Ground-space overlaps and the gap of a qubit chain with a matrix-product ground state

On an infinite chain with the states |0⟩, |1⟩, Ω has amplitudes ⋯A(s₁)A(s₂)⋯, where
A(0) = [[1,−1], [−1,1]]
A(1) = [[2,1], [1,−1]]
In H = Σhᵢ, each h projects 3 adjacent sites on the kernel of their density matrix in Ω. Bound the bulk gap Δ.

All bounds are rounded outwards (lower ones down, upper ones up). Percentages come from the printed bounds.

The entries of A(s₁)A(s₂)A(s₃) give the 3-site states that occur in Ω:
(1,1): 4|000⟩ + 2|001⟩ − |010⟩ + 4|011⟩ + 2|100⟩ + |101⟩ + 4|110⟩ + 11|111⟩
(1,2): −4|000⟩ + 4|001⟩ + |010⟩ − |011⟩ − 2|100⟩ + 2|101⟩ − 4|110⟩ + 4|111⟩
(2,1): −4|000⟩ − 2|001⟩ + |010⟩ − 4|011⟩ + 4|100⟩ + 2|101⟩ − |110⟩ + 4|111⟩
(2,2): 4|000⟩ − 4|001⟩ − |010⟩ + |011⟩ − 4|100⟩ + 4|101⟩ + |110⟩ − |111⟩
They span 4 of 8 dimensions. Products of length 2 span all 2×2 matrices and 3 sites have exactly 4 zero-energy states. So on any longer stretch those differ only by their end indices, and Ω is the infinite chain's only one.

Lower bounds. Let εₘ be the least nonzero level of m consecutive terms with open ends. Terms more than 2 apart commute, so their products are ≥ 0, and ‖h‖ ≤ 1. Squaring the block and adding its translates, as Knabe did, then gives Δ ≥ (mεₘ − 2²)/(m − 2), which no length below makes positive. A semidefinite program also finds a γ for which H² − γH splits into positive m-term pieces and positive distant products, so Δ ≥ γ.
m | largest matrix | εₘ ≥ | unknowns in the program | γ | seconds
3 | 32 | 0.5624 | 78 | 0.133 | 0.03
4 | 64 | 0.4531 | 406 | 0.148 | 0.1
5 | 128 | 0.3661 | 1830 | 0.156 | 2
6 | 256 | 0.3156 | 7750 | 0.164 | 73
7 | 512 | 0.2797 | – | not run | 0.2
8 | 1024 | 0.2559 | – | not run | 1

The transfer map E(X) = ΣA(s)XA(s)ᵀ is [[5,1,1,2], [1,−1,2,−2], [1,2,−1,−2], [2,−2,−2,2]] on X₁₁,X₁₂,X₂₁,X₂₂. From (x + 3)(x − 6)(x² − 2x − 9) = 0 its top eigenvalue is λ = 6, with left eigenvector L = diag(2, 1) and right R = diag(2, 1). The next in modulus is 4.16, so the correlation length is 2.73.

Inner products of n-site ground states are entries of Eⁿ:
E²: [[31,2,2,10], [2,10,1,−4], [2,1,10,−4], [10,−4,−4,16]]
E³: [[179,13,13,74], [13,2,29,−26], [13,29,2,−26], [74,−26,−26,68]]
E⁴: [[1069,44,44,454], [44,121,40,−88], [44,40,121,−88], [454,−88,−88,388]]
E⁵: [[6341,205,205,2870], [205,179,422,−410], [205,422,179,−410], [2870,−410,−410,2036]]
They fix δ = ‖G_XY G_YZ − G_XYZ‖, where G projects on the zero-energy states of adjacent stretches X, Y, Z. Following Fannes, Nachtergaele and Werner, cover the chain by blocks XY of m terms, s = |X| = |Z| sites apart. Each is at least εₘ(1 − G), and those projectors add up to an operator with gap at least 1 − 2δ. Averaging over the s placements gives Δ ≥ (s/m)εₘ(1 − 2δ):
3+2+3 sites: δ ≤ 0.516, no bound
3+3+3 sites: δ ≤ 0.448, Δ ≥ (3/4)·0.4531·0.104 ≥ 0.0353
4+3+4 sites: δ ≤ 0.451, Δ ≥ (4/5)·0.3661·0.098 ≥ 0.0287
4+4+4 sites: δ ≤ 0.285, Δ ≥ (4/6)·0.3156·0.43 ≥ 0.0904
5+4+5 sites: δ ≤ 0.281, Δ ≥ (5/7)·0.2797·0.438 ≥ 0.0875
5+5+5 sites: δ ≤ 0.215, Δ ≥ (5/8)·0.2559·0.57 ≥ 0.0911
Nachtergaele's martingale method instead sorts an excitation by the leftmost site Z at which it leaves the ground space. If YZ has n sites and m terms, X is infinite and δ√n < 1, then Δ ≥ εₘ(1 − δ√n)²/m:
∞+4+1 sites: δ ≤ 0.201, δ√5 ≤ 0.45, Δ ≥ 0.5624·0.55²/3 ≥ 0.0567
∞+5+1 sites: δ ≤ 0.173, δ√6 ≤ 0.424, Δ ≥ 0.4531·0.576²/4 ≥ 0.0375
∞+6+1 sites: δ ≤ 0.104, δ√7 ≤ 0.276, Δ ≥ 0.3661·0.724²/5 ≥ 0.0383
∞+7+1 sites: δ ≤ 0.0815, δ√8 ≤ 0.231, Δ ≥ 0.3156·0.769²/6 ≥ 0.0311
∞+8+1 sites: δ ≤ 0.0527, δ√9 ≤ 0.159, Δ ≥ 0.2797·0.841²/7 ≥ 0.0282
∞+9+1 sites: δ ≤ 0.0391, δ√10 ≤ 0.124, Δ ≥ 0.2559·0.876²/8 ≥ 0.0245

One site has density matrix [[3,1], [1,7]]/10. A single mode Σₓe^(ikx)(Oₓ − ⟨O⟩)Ω is orthogonal to Ω, so Δ is at most its energy f/S, where f and S are the Fourier sums over all x of ⟨O₀†HOₓ⟩ and of the connected Cₓ = ⟨O₀†Oₓ⟩. Leaving out each O that repeats a bound:
O | ⟨O⟩ | C₀, C₁, C₂ | f | k | S | Δ ≤
|0⟩⟨0| | 3/10 | 21/100, 11/100, 31/600 | 0.255 + (30/169) cos k − 0.0241 cos 2k | 0 | 81/100 | 0.505
|0⟩⟨1| | 1/10 | 69/100, −1/100, 13/200 | 1.246 + (107/338) cos k − 0.03648 cos 2k | π | 233/260 | 0.997
|1⟩⟨0| | 1/10 | 29/100, −1/100, 13/200 | 0.3507 − (3/676) cos k − 0.02405 cos 2k | 0 | 31/60 | 0.624
Optimizing a plane wave of one tensor that replaces the A's on 1, 2, 3, 4, 5, 6 sites (4, 8, 16, 32, 64, 128 parameters, 0.1 s) gives Δ ≤ 0.183, 0.182, 0.181, 0.181, 0.181, 0.181 at k = 0.

So 0.164 ≤ Δ ≤ 0.181, a width of 9.4% of the upper bound. Overlapping blocks reach 50% of the upper bound, and the martingale method 31%.